Temple's bound for an excited level of Be₂He₂H₂¹³⁺ as an evenly spaced chain

Nuclei 1–6, of charges 1, 4, 2, 2, 4, 1, are fixed on the z axis at 0, 0.5, 1, 1.5, 2 and 2.5. An electron in ℝ³, at distances r₁, …, r₆ from them, has H = −½Δ − 1/r₁ − 4/r₂ − 2/r₃ − 2/r₄ − 4/r₅ − 1/r₆ in atomic units. We enclose the lowest level E of symmetry σu from a trial function's mean ⟨H⟩ and variance σ².

Bounds are rounded outwards (lower ones down, upper ones up), and gaps come from the printed numbers. Each basis's ⟨H⟩ and Eckart's numerator are rounded up, and ρ and Eckart's denominator down.

The point group D∞h makes the sites within {1,6}, {2,5} and {3,4} equivalent. The distances, which the sums use unrounded, are
site | to 1 | to 2 | to 3 | to 4 | to 5 | to 6 | others' charge/distance, summed
1 | 0 | 0.5 | 1 | 1.5 | 2 | 2.5 | 13.7
2 | 0.5 | 0 | 0.5 | 1 | 1.5 | 2 | 11.2
3 | 1 | 0.5 | 0 | 0.5 | 1 | 1.5 | 17.7

All trial functions below have E's symmetry. If ρ is at most the next level of that symmetry, then ⟨(H−E)(H−ρ)⟩ ≥ 0, so E ≥ ⟨H⟩ − σ²/(ρ − ⟨H⟩) once ⟨H⟩ < ρ. Birman–Schwinger with N Sturmian shells on each of the 6 sites and a bounded tail certifies these floors under the first three such levels:
N | lowest | second | third | time
2 | −27.8 | −18.1 | −16.0 | 20 ms
4 | −21.3 | −11.9 | −10.1 | 10 ms
6 | −19.8 | −10.5 | −8.59 | 20 ms
8 | −19.4 | −10.2 | −8.09 | 30 ms
12 | −19.2 | −10.1 | −7.80 | 70 ms
20 | −19.09 | −9.996 | −7.703 | 0.4 s
So take ρ = −10.

As a first trial function u, add up
e^(−10rᵢ²) for i = 1, and its negative for i = 6;
2e^(−2rᵢ²) + 10e^(−10rᵢ²) + 6e^(−60rᵢ²) for i = 2, and its negative for i = 5;
3e^(−2rᵢ²) + 3e^(−10rᵢ²) + e^(−60rᵢ²) for i = 3, and its negative for i = 4.
With T = −½Δ and V = T − H, normalized u has ⟨T⟩ = 8.51, ⟨V⟩ = 27.37, ‖Tu‖² = 228.0, 2⟨Tu,Vu⟩ = 797.7 and ⟨V²⟩ = 982.1. So ⟨H⟩ is in [−18.87, −18.86] and σ² = ‖Hu‖² − ⟨H⟩² ≈ 228.0 − 797.7 + 982.1 − 355.8, from unrounded integrals, is at most 56.7, which gives E ≥ −18.87 − 56.7/8.86 ≥ −25.3.

Now give each site Gaussians with exponents 0.2×2.5ʲ, j = 0–32 for s, 0–16 for p, 0–7 for d and 2–5 for f, and keep their combinations of that symmetry; the interval integrals take 15 s. Temple uses the Ritz vector, and Lehmann's bound is Temple's maximized over the basis, which grows in j or in angular momentum, whichever gives the smaller σ². The split is the percentage of σ² within 0.025 of a site, from 0.025 to 0.25, and beyond 0.25 (uncertified).
basis | size | ⟨H⟩ | σ² ≤ | split | Temple | Lehmann | its gap/(−E)
s, j≤4 | 15 | −18.44 | 81.5 | 38/54/8 | −28.1 | −23.7 | 28%
s, j≤7 | 24 | −19.01 | 48.8 | 85/14/1 | −24.5 | −22.2 | 17%
s, j≤11 | 36 | −19.031 | 10.5 | 88/7/5 | −20.20 | −19.98 | 5.0%
s, j≤16 | 51 | −19.031 | 2.22 | 44/33/23 | −19.28 | −19.21 | 0.94%
sp, j≤16 | 102 | −19.056 | 1.04 | 93/5/2 | −19.18 | −19.17 | 0.60%
sp, j≤21 | 117 | −19.0565 | 0.171 | 58/27/15 | −19.076 | −19.074 | 0.092%
sp, j≤26 | 132 | −19.05652 | 0.0859 | 17/54/29 | −19.0661 | −19.0640 | 0.039%
spd, j≤26 | 156 | −19.05710 | 0.0117 | 86/8/6 | −19.0584 | −19.0584 | 0.0068%
spd, j≤32 | 174 | −19.057100 | 0.00253 | 36/39/25 | −19.05738 | −19.05732 | 0.0012%
spdf, j≤32 | 186 | −19.057103 | 0.00176 | 47/26/27 | −19.05730 | −19.05726 | 0.00082%
In the last row Temple's bound is 0.00176/9.06 ≈ 0.00019 under ⟨H⟩, and beats the Sturmian floor −19.09.

Raising the top exponent from 465661 to 4.5×10⁷ divides σ² by 6.1 and lifts Temple's bound by 0.10, while the unrounded ⟨H⟩ moves by 8×10⁻⁸. A missing cusp costs variance in proportion to (charge × ψ)² at the site. The best ψ has |ψ| = 0.42 at {1,6}, |ψ| = 3.3 at {2,5} and |ψ| = 0.96 at {3,4}, which, counting every site, predicts shares of <1%, 98% and 2%; within 0.025 of the sites, the row sp, j≤16 has <1%, 98% and 2%. In the row s, j≤4, Lehmann's vector cuts Temple's error, measured from −19.057103, 1.9-fold although only 69% of it is the wanted state; 3% is the last row's second Ritz state, at −9.99.

Leaving out some of the 186 functions moves the two unrounded bounds as follows:
left out | ⟨H⟩ rises by | Lehmann falls by
j>11 | 7.2×10⁻⁵ | 0.79
exponents up to 0.5 | 1.4×10⁻⁶ | 9.9×10⁻⁷
p | 0.0012 | 0.0091
d | 4.1×10⁻⁵ | 0.00082
f | 2.9×10⁻⁶ | 6.3×10⁻⁵
those on {1,6} | 0.00096 | 0.0018
those on {2,5} | 0.53 | 2.7
those on {3,4} | 0.022 | 0.0092

With ρ = −18.1 from N = 2, Temple's last gap would be 0.0018 in place of 0.00019. Lehmann's method with two levels under ρ = −7.71 gives E ≥ −19.05723. Its floor for the second level of this symmetry, with the second Ritz value, puts that level in [−9.99133, −9.99117], which is [9.06577, 9.06606] above E. By Eckart's inequality, at most (⟨H⟩ − E)/(ρ − E) ≤ 0.00013/9.05 ≤ 1.5×10⁻⁵ of the last Ritz vector's squared norm lies outside the true state. Altogether −19.05723 ≤ E ≤ −19.057103.